A two-dimensional exciton moving across a magnetic field

An electron and a hole with mass ratio m_h/m_e = 3 have pseudomomentum K = 0.5 across a field B = 2, which puts their guiding centres K/B = 0.25 apart. In units with reduced mass and Coulomb coupling 1, their relative motion has H = ½(p + A)² + 0.375(x − 0.25)² + 0.375y² − 1/r, with A = (−½y, ½x). Enclose E, the lowest level, in the 2D continuum.

Bounds, including intermediate ones, are rounded outwards (lower ones down, upper ones up), and each ε up to which W ≥ 0 is proved is rounded down. Gaps and percentages come from the printed numbers.

Expanded, H = H₀ − 1/r with H₀ = ½p² + ½r² − 0.1875x + ½L_z + 3/128. Its normal modes have Ω⁴ − 2.5Ω² + 0.5625 = 0, or Ω = 0.5 and 1.5. So its spectrum starts at E₀ = 1.

By the diamagnetic inequality, 0.475(p + A)² − 1/r ≥ −2/0.95. The rest of H is at least 0.195, so E ≥ −1.911. Giving 0.355p² to the attraction puts its level n = 1/2 at −2/0.71. Then H₀ − 0.355p² has Ω⁴ − 1.08Ω² + 0.0016 = 0, or Ω = 0.03852 and 1.039; and a classical minimum of −0.1040, so it's at least 0.434. Together, E ≥ −2.383. From above, the trial function e^(−λr) with n, m = 1/2, 0 has ⟨H⟩ = 0.5λ² − 2λ + 3/128 + 0.75/λ², and λ = 2.2 gives E ≤ −1.801.

To prove E ≥ ε, show that H − ε has no negative eigenvalue. For a share t of the kinetic energy, write H − ε = [t(p² + λ²)/2 − 1/r] + W. The bracket is diagonal in the Sturmians, which are Coulomb functions with the common exponent λ and ⟨1/r⟩ = 1. Its entries are tλn − 1, with n = radial nodes + |m| + ½, so only the first few are negative. If W ≥ 0, then W ≥ WP(PWP)⁻¹PW for any projector P (Aronszajn), and with P on a few Sturmians that leaves a finite matrix. For one function φ, with w = ⟨s, Wφ⟩ on each Sturmian s, the determinant changes sign, so that one negative eigenvalue is lifted, if ⟨φ, Wφ⟩ + Σw²/(tλn − 1) < 0. Sturmians left out of a table have w = 0.

Take t = 0.74, λ = 2.2 and ε = −1.825. Then H₀ − 0.37p² has Ω⁴ − 1.02Ω² + 0.0001 = 0, or Ω = 0.009901951 and 1.009902; and a classical minimum of −111/256, so it's at least 0.076308. That is at least ε + tλ²/2 = −0.0342, so W ≥ 0. For the single Sturmian φ with n, m = 1/2, 0, which L_z annihilates,
  Wφ = [0.286/r − 0.5715625 + ½r² − 0.1875x]φ.
The table has each operator's element between s and φ at λ = 1. By scaling, w is their sum with the weights −0.5715625/2.2 ≈ −0.25980, 0.5/2.2³ ≈ 0.046957 and −0.1875/2.2² ≈ −0.038740, plus 0.286 for s = φ.
s (n, m) | overlap | r² | x | w | tλn − 1 | w²/(tλn − 1)
1/2, 0 | 1/2 | 3/4 | 0 | 0.19132 | −0.186 | −0.19679
3/2, 0 | −1/2 | −9/4 | 0 | 0.024247 | 1.442 | 4.08e-4
3/2, 1 | 0 | 0 | 3√2/8 | −0.020545 | 1.442 | 2.93e-4
3/2, −1 | 0 | 0 | 3√2/8 | −0.020545 | 1.442 | 2.93e-4
5/2, 0 | 0 | 9/4 | 0 | 0.10565 | 3.07 | 0.0036358
5/2, 1 | 0 | 0 | −√6/8 | 0.011862 | 3.07 | 4.58e-5
5/2, −1 | 0 | 0 | −√6/8 | 0.011862 | 3.07 | 4.58e-5
7/2, 0 | 0 | −3/4 | 0 | −0.035218 | 4.698 | 2.64e-4
The last column and ⟨φ, Wφ⟩ = 0.19132 add up to −4.8e-4 < 0. That lifts the bracket's only negative entry, so E ≥ −1.825.

A mixture φ = Σ c·s does better, at t = 0.54, λ = 3 and ε = −1.82. Then H₀ − 0.27p² has Ω⁴ − 1.42Ω² + 0.0441 = 0, or Ω = 0.178233 and 1.17823; and a classical minimum of −27/1792, so it's at least 0.66316. That covers ε + tλ²/2 = 0.61. With ⟨X⟩ for ⟨s, Xφ⟩ at λ = 3,
  w = ⟨s, Wφ⟩ = 1.38·n·c − 2.6565625⟨1⟩ + 0.5⟨r²⟩ − 0.1875⟨x⟩, as L_z annihilates φ.
s (n, m) | c | ⟨1⟩ | ⟨r²⟩ | ⟨x⟩ | w | tλn − 1 | w²/(tλn − 1)
1/2, 0 | 6 | 1.1667 | 0.25000 | 0 | 1.1656 | −0.19 | −7.1506
3/2, 0 | −1 | −1.5000 | −0.86111 | 0 | 1.4843 | 1.43 | 1.5407
3/2, 1 | 0 | 0 | 0 | 0.53033 | −0.099437 | 1.43 | 0.00691
3/2, −1 | 0 | 0 | 0 | 0.53033 | −0.099437 | 1.43 | 0.00691
5/2, 0 | 0 | 0.33333 | 1.0833 | 0 | −0.34386 | 3.05 | 0.0388
5/2, 1 | 0 | 0 | 0 | −0.44227 | 0.082926 | 3.05 | 0.00225
5/2, −1 | 0 | 0 | 0 | −0.44227 | 0.082926 | 3.05 | 0.00225
7/2, 0 | 0 | 0 | −0.58333 | 0 | −0.29167 | 4.67 | 0.0182
7/2, 1 | 0 | 0 | 0 | 0.096225 | −0.018042 | 4.67 | 6.97e-5
7/2, −1 | 0 | 0 | 0 | 0.096225 | −0.018042 | 4.67 | 6.97e-5
9/2, 0 | 0 | 0 | 0.11111 | 0 | 0.055555 | 6.29 | 4.91e-4
Here Σ cw = 5.509 and the last column sums to −5.534. Their total is negative, so E ≥ −1.82.

Now P takes all Sturmians with n ≤ N. The upper bound is Rayleigh–Ritz's in the same shells, with its own λ, and both are checked in interval arithmetic.
N | functions | λ | t | lower | upper | gap/binding | seconds, given λ
1/2 | 1 | 2.2 | 0.74 | −1.8231 | −1.801 | 0.0079 | 0.01
3/2 | 4 | 1.8 | 0.74 | −1.8177 | −1.8127 | 0.0018 | 0.01
5/2 | 9 | 2.5 | 0.71 | −1.81490 | −1.81388 | 3.6e-4 | 0.01
9/2 | 25 | 2.5 | 0.71 | −1.8145105 | −1.814490 | 7.3e-6 | 0.02
13/2 | 49 | 3 | 0.5489 | −1.81450358 | −1.81450286 | 2.6e-7 | 0.05
The binding energy obeys 2.81450286 ≤ E₀ − E ≤ 2.81450358, and relative gaps use its lower end. The earlier lower bounds fall short of the best upper one by 3.4% (diamagnetic inequality), 20% (shared kinetic energy), 0.37% (one-function projection) and 0.20% (mixture).

Perturbation theory from −2 adds 27/128 at first order, and −0.03882 (|m| = 0) and −0.002884 (|m| = 1) at second order. Its total, −1.8308, is below the best lower bound by 0.58% of the binding energy.

At N = 5/2 and λ = 2.5, a small t leaves more Sturmians with tλn < 1, and a large t makes W ≥ 0 fail sooner:
t | 1/(tλ) | W ≥ 0 is proved up to ε = | lower
0.07 | 5.71 | 0.745 | none found
0.2 | 2.00 | 0.267 | −1.8233
0.4 | 1.00 | −0.483 | −1.8165
0.71 | 0.563 | −1.785 | −1.81490
0.72 | 0.556 | −1.8615 | −1.8615

The best Ritz function's moments (uncertified), with the first trial's in brackets, are ⟨1/r⟩ ≈ 4.26 (4.40), ⟨x²⟩ ≈ 0.149 (0.155), ⟨y²⟩ ≈ 0.148 (0.155), ⟨x⟩ ≈ 0.0185 (0) and ⟨L_z⟩ ≈ −2.06e-4 (0). The weights of abs(m) = 0, 1 and 2 are 0.99937, 6.2e-4 and 4.9e-7.

Varying K/B, which leaves E₀ the same:
K/B | binding at least | at most
0.025 | 2.8359 | 2.8360
0.15 | 2.8283 | 2.8284
0.25 | 2.8145 | 2.8146
0.325 | 2.7995 | 2.7996

The lowest level of H + gx is concave in g, and its slope is the mean ⟨x⟩. So the chords between lower bounds at ±g and E ≤ −1.81450286 enclose that mean.
g | lower at g | lower at −g | mean ≥ | ≤
0.06 | −1.81357099 | −1.81579475 | 0.0155 | 0.0216
0.006 | −1.81439429 | −1.81461669 | 0.01809 | 0.01898
0.0006 | −1.81449254 | −1.81451489 | 0.0172 | 0.0201
The exciton's velocity is dE/dK = 0.375·(0.25 − ⟨x⟩), so 0.08663 ≤ dE/dK ≤ 0.08697, against 0.09375 without the field.